Exactly solvable pieces for the mixed-spin (1, 3/2) Heisenberg model on the square-kagome lattice, J = (1, 1/2)

Spins 1 (A sites) and 3/2 (B sites) sit on the infinite square-kagome lattice (corner-sharing triangles around squares and octagons). Its 2D cell has six sites (A1, A2, B1 to B4), and B2(0,1) is B2 shifted by (0,1) cells. Each cell's twelve bonds form two symmetry classes:
class 1, J₁ = 1: A1–B1, A1–B2(0,1), A1–B3, A1–B4(0,1), A2–B1(−1,0), A2–B2(−1,0), A2–B3, A2–B4 (making a connected net)
class 2, J₂ = 1/2: B1–B2, B1–B3, B2–B4, B3–B4 (making squares)
H = Σ J Sᵢ·Sⱼ counts each bond once, with ħ = 1. Bound the ground-state energy per site, e.

Decimal bounds are rounded outwards (lower ones down, upper ones up). Gaps and percentages come from the printed numbers.

Let cₖ be the mean of ⟨S·S⟩ over class k. The classes have 4/3 and 2/3 bonds per site, so e = (4/3)c₁ + (1/3)c₂. An operator inequality on a small piece, averaged over its symmetry copies, constrains c₁ and c₂ in any state. Minimizing e under such constraints gives a lower bound. A piece's sites are numbered as listed, and a sum of spins shares its letter with its quantum number.

Single bonds allow −5/2 ≤ c₁ ≤ 3/2 for spins 1 and 3/2 and −15/4 ≤ c₂ ≤ 9/4 for spins 3/2 and 3/2, so e ≥ −55/12, with the optimum c = (−5/2, −15/4).

Stars.
(a) On the four-arm star {A1, B1, B3, B2(0,1), B4(0,1)}, K = S₂+S₃+S₄+S₅ and T = S₁+K give S₁·K = (1/2)T(T+1) − (1/2)K(K+1) − 1, with minimum −7 at (K, T) = (6, 5) (next −6 at (5, 4), then −5 at (4, 3)). Its four bonds of class 1 give 4c₁ ≥ −7, which the last optimum's −10 violates.
(b) On the four-arm star {B1, A1, A2(1,0), B2, B3}, K = S₂+S₃+S₄+S₅ and T = S₁+K give S₁·K = (1/2)T(T+1) − (1/2)K(K+1) − 15/8, with minimum −9 at (K, T) = (5, 7/2) (next −15/2 at (4, 5/2), then −6 at (3, 3/2)). Its bonds 1–2, 1–3 (class 1) and 1–4, 1–5 (class 2) give 2c₁ + 2c₂ ≥ −9, which the last optimum's −25/2 violates.
By (a) and (b), e = (1/4)(4c₁) + (1/6)(2c₁ + 2c₂) ≥ −7/4 − 3/2 = −13/4, now at c = (−7/4, −11/4).

Simplices.
(c) On the triangle {A1, B1, B3}, T = S₁+S₂+S₃ gives S₁·S₂ + S₁·S₃ + S₂·S₃ = (1/2)T(T+1) − 19/4, with minimum −19/4 at T = 0 (next −15/4 at 1, then −7/4 at 2). Its bonds 1–2, 1–3 (class 1) and 2–3 (class 2) give 2c₁ + c₂ ≥ −19/4, which the last optimum's −25/4 violates.
By (a) and (c), e = (1/6)(4c₁) + (1/3)(2c₁ + c₂) ≥ −7/6 − 19/12 = −11/4, now at c = (−7/4, −5/4).

Complete multipartite pieces.
(d) On the square {B1, B4, B2, B3} (opposite corners first), K = S₁+S₂, L = S₃+S₄ and T = K+L give K·L = (1/2)T(T+1) − (1/2)L(L+1) − (1/2)K(K+1), with minimum −12 at (K, L, T) = (3, 3, 0) (next −11 at (3, 3, 1)). Its four bonds of class 2 give 4c₂ ≥ −12, which the last optimum's −5 satisfies.
They gain nothing, as c = (−7/4, −5/4) still satisfies the one inequality kept for these pieces.

Pieces with weighted inner bonds.
(e) On the bow tie {A1, B1, B3, B2(0,1), B4(0,1)}, K = S₂+S₃, L = S₄+S₅, M = K+L and T = S₁+M give 2S₁·M + S₄·S₅ + S₂·S₃ = T(T+1) − M(M+1) + (1/2)L(L+1) + (1/2)K(K+1) − 19/2, with minimum −23/2 at (K, L, M, T) = (1, 1, 2, 1), (1, 2, 3, 2) and (2, 2, 4, 3) (next −21/2), up to swapping like groups of sites. Its bonds 1–2, 1–3, 1–4, 1–5 (class 1) and 2–3, 4–5 (class 2), counted with their weights, give 8c₁ + 2c₂ ≥ −23/2, which the last optimum's −33/2 violates.
By (e), e = (1/6)(8c₁ + 2c₂) ≥ −23/12, now at c = (−43/48, −13/6).

Trial states give upper bounds.
Point the spins in a plane, with A1 at 0°, A2 at 0°, B1 at 135°, B2 at 225°, B3 at 225°, B4 at 135° in every cell. Then c₁ = (3/2)cos 135° and c₂ = (9/4)cos 90°, so e ≤ −1.4142.
Put B1, B2, B3 and B4 down and A1 and A2 up in every cell. Then 8 of 8 and 0 of 4 bonds are antiparallel, so c = (−3/2, 9/4) and e ≤ −5/4 = −1.25.
On each antiparallel bond, with i up and j down, now apply exp(−2iθ SˣᵢSʸⱼ), and write s = sin θ, u = cos θ. These gates commute, and a partner of spin S shortens a site's mean spin by u^(2S). Summing 2S over a site's partners gives m = 12 (A1, A2) and 4 (B1, B2, B3, B4). With g = uᵐ⁻¹, a gated bond's ⟨S·S⟩ is multiplied by gᵢgⱼ + s(gᵢ + gⱼ), and any other's by u^(2S) for each partner that its ends don't share:
  c₁ = −(3/2)u¹⁴ − (3/2)su³ − (3/2)su¹¹
  c₂ = (9/4)u⁴
At s = 0.15, c ≈ (−1.69509, 2.14989) and e ≤ −1.5434.
Or isolate the two-arm star {B3, A1, A2} and the two-arm star {B2, B1, B4}, repeated in every cell. Rotation-averaged ground states make all other bonds vanish. On {B3, A1, A2}, K = S₂+S₃ and T = S₁+K give S₁·K = (1/2)T(T+1) − (1/2)K(K+1) − 15/8, with minimum −9/2 at (K, T) = (2, 1/2). On {B2, B1, B4}, K = S₂+S₃ and T = S₁+K give (1/2)S₁·K = (1/4)T(T+1) − (1/4)K(K+1) − 15/16, with minimum −3 at (K, T) = (3, 3/2). So e ≤ (−9/2 − 3)/6 = −5/4 = −1.25.

Each row keeps the pieces above it, except in the last column. Gaps run from the exact fractions above to the −1.5434 of the gated state, relative to its magnitude.
pieces added | inequalities kept for these pieces (the strongest for each left side) | e ≥ | gap | e ≥ from these and single bonds
single bonds | 4 | −4.5834 | 197% | −4.5834
stars | 5 | −3.2500 | 111% | −3.2500
simplices | 1 | −2.7500 | 78% | −3.2500
complete multipartite pieces | 1 | −2.7500 | 78% | −4.3334
pieces with weighted inner bonds | 21 | −1.9167 | 24% | −1.9167
The last column also rests on:
  for simplices, e = (2/3)c₁ + (1/3)(2c₁ + c₂) ≥ −5/3 − 19/12 = −13/4
  for complete multipartite pieces, e = (4/3)c₁ + (1/12)(4c₂) ≥ −10/3 − 1 = −13/3
Of the inequalities kept in all rows together, 23 aren't printed above, as no bound in the table needs them.

So −1.9167 ≤ e ≤ −1.5434. With e ≤ −1.5434, the inequalities above force −1.750 ≤ c₁ ≤ −0.407; c₂ ≥ −3.000.

Varying J₂ alone also uses:
  12c₁ + 2c₂ ≥ −33/2, from weights 3 (1–2, 1–3, 1–4, 1–5) and 1 (2–3, 4–5) on the bow tie {A1, B1, B3, B2(0,1), B4(0,1)}
  16c₁ + 10c₂ ≥ −36, from weights 5 (1–2, 1–3, 1–4, 1–5) and 3 (2–3, 4–5) on the bow tie {B1, A1, B3, A2(1,0), B2}
The bound is then a broken line:
J₂ | optimal c | e ≥
0 to 1/3 | (−7/4, 9/4) | −7/3 + (3/2)J₂
1/3 to 1/2 | (−5/4, −3/4) | −5/3 − (1/2)J₂
1/2 to 5/4 | (−43/48, −13/6) | −43/36 − (13/9)J₂
5/4 to 2 | (−3/8, −3) | −1/2 − 2J₂